Ground state of a quantum graph with one independent loop and four Dirichlet ends

The wires are AC, BE, DF, EJ, GI, HJ, HO, IO of length 1; AB, BD, DG, GH, IL, JK, AO, EO of length 2. On each, the Hamiltonian is −d²/dx². At an end marked O, ψ = 0. At the vertices A to L, ψ is continuous and its outgoing slopes add up to zero. Bound the lowest level λ₁.

Bounds are rounded outwards (lower ones down, upper ones up), and the tabulated energies are rounded up. Gaps come from the printed bounds.

The total length is 24, and cutting AC, DF, IL or JK would isolate a part from O, so rearrangement onto an interval with one free end gives λ₁ ≥ π²/2304 ≥ 0.00428.

The torsion function w solves −w″ = 1. Its vertex values, named after the vertices, obey Σ(own − neighbour's)/ℓ = Σℓ/2, summed over a vertex's wires, of lengths ℓ:

4A − B − 2C = 5
−A + 4B − D − 2E = 5
−2A + 2C = 1
−B + 4D − 2F − G = 5
−2B + 5E − 2J = 4
−2D + 2F = 1
−D + 4G − H − 2I = 5
−G + 5H − 2J = 4
−2G + 5I − L = 4
−2E − 2H + 5J − K = 4
−J + K = 2
−I + L = 2

So (A, B, C, D, E, F, G, H, I, J, K, L) = (4016, 5212, 4251, 6158, 4162, 6393, 4284, 2934, 2847, 4253, 5193, 3787)/470.

wire | ℓ | w, with x from the first end | maximum | ∫w | ∫w²
AB | 2 | 2008/235 + 534x/235 − x²/2 | 11.09 at B | 20.301 | 207.18
AC | 1 | 2008/235 + x − x²/2 | 9.045 at C | 8.878 | 78.84
BD | 2 | 2606/235 + 943x/470 − x²/2 | 13.10 at D | 24.858 | 309.68
BE | 1 | 2606/235 − 163x/94 − x²/2 | 11.09 at B | 10.056 | 101.53
DF | 1 | 3079/235 + x − x²/2 | 13.602 at F | 13.435 | 180.53
DG | 2 | 3079/235 − 467x/470 − x²/2 | 13.10 at D | 22.884 | 264.53
EJ | 1 | 2081/235 + 163x/235 − x²/2 | 9.096 at x = 163/235 | 9.035 | 81.64
GH | 2 | 2142/235 − 41x/94 − x²/2 | 9.115 at G | 16.024 | 129.81
GI | 1 | 2142/235 − 601x/235 − x²/2 | 9.115 at G | 7.670 | 59.60
HJ | 1 | 1467/235 + 777x/235 − x²/2 | 9.049 at J | 7.729 | 60.40
IL | 2 | 2847/470 + 2x − x²/2 | 8.057 at L | 14.782 | 109.96
JK | 2 | 4253/470 + 2x − x²/2 | 11.05 at K | 20.765 | 216.29
AO | 2 | 2008/235 − 769x/235 − x²/2 | 8.545 at A | 9.211 | 54.64
EO | 2 | 2081/235 − 1611x/470 − x²/2 | 8.855 at E | 9.522 | 58.45
HO | 1 | 1467/235 − 2699x/470 − x²/2 | 6.243 at H | 3.205 | 13.52
IO | 1 | 2847/470 − 1306x/235 − x²/2 | 6.057 at I | 3.112 | 12.74

For a positive function, the least value of −w″/w is a lower bound (Barta), so λ₁ ≥ 1/max w ≥ 0.07351. As a trial state, w gives λ₁ ≤ ∫w/∫w² ≈ 201.47/1939.3, at most 0.1039.

Grounding one more vertex (ψ = 0 there) gives a lowest level of at most λ₂. The new torsion function peaks at 11.17 for A, 6.828 for B, 12.15 for C, 8.317 for D, 9.260 for E, 9.265 for F, 8.534 for G, 417/38 for H, 197/18 for I, 10.48 for J, 12.31 for K and 12.64 for L. With B grounded it has A = 3, C = 7/2, D = 401/67, E = 183/67, F = 869/134, G = 400/67, H = 263/67, I = 601/134, J = 647/134, K = 915/134, L = 869/134 and peaks at K, so Barta gives λ₂ ≥ 0.146.

With more digits, the energy of w is 201.466/1939.35 ≈ 0.10388, and its variance is 24/1939.35 − 0.10388² ≈ 0.001584. Temple's bound is 0.10388 − 0.001584/(0.146 − 0.10388), so λ₁ ≥ 0.0662, no better than Barta's 0.07351. Each further step solves −v″ = w and replaces w by v. The table gives its energy and variance, and Temple's bound both with λ₂ ≥ 0.146 and with λ₂ ≥ 0.262, which an exact count of levels proves.

step | upper | variance | lower, with 0.146 | with 0.262 | smaller gap/upper | time so far
1 | 0.1039 | 0.001584 | 0.0662 | 0.0938 | 9.7% | <1 ms
2 | 0.10217 | 3.12×10⁻⁵ | 0.10145 | 0.10197 | 0.20% | 3 ms
3 | 0.102067 | 2.26×10⁻⁶ | 0.102015 | 0.102052 | 0.015% | 5 ms
4 | 0.102058568 | 1.92×10⁻⁷ | 0.1020541 | 0.1020573 | 0.0012% | 9 ms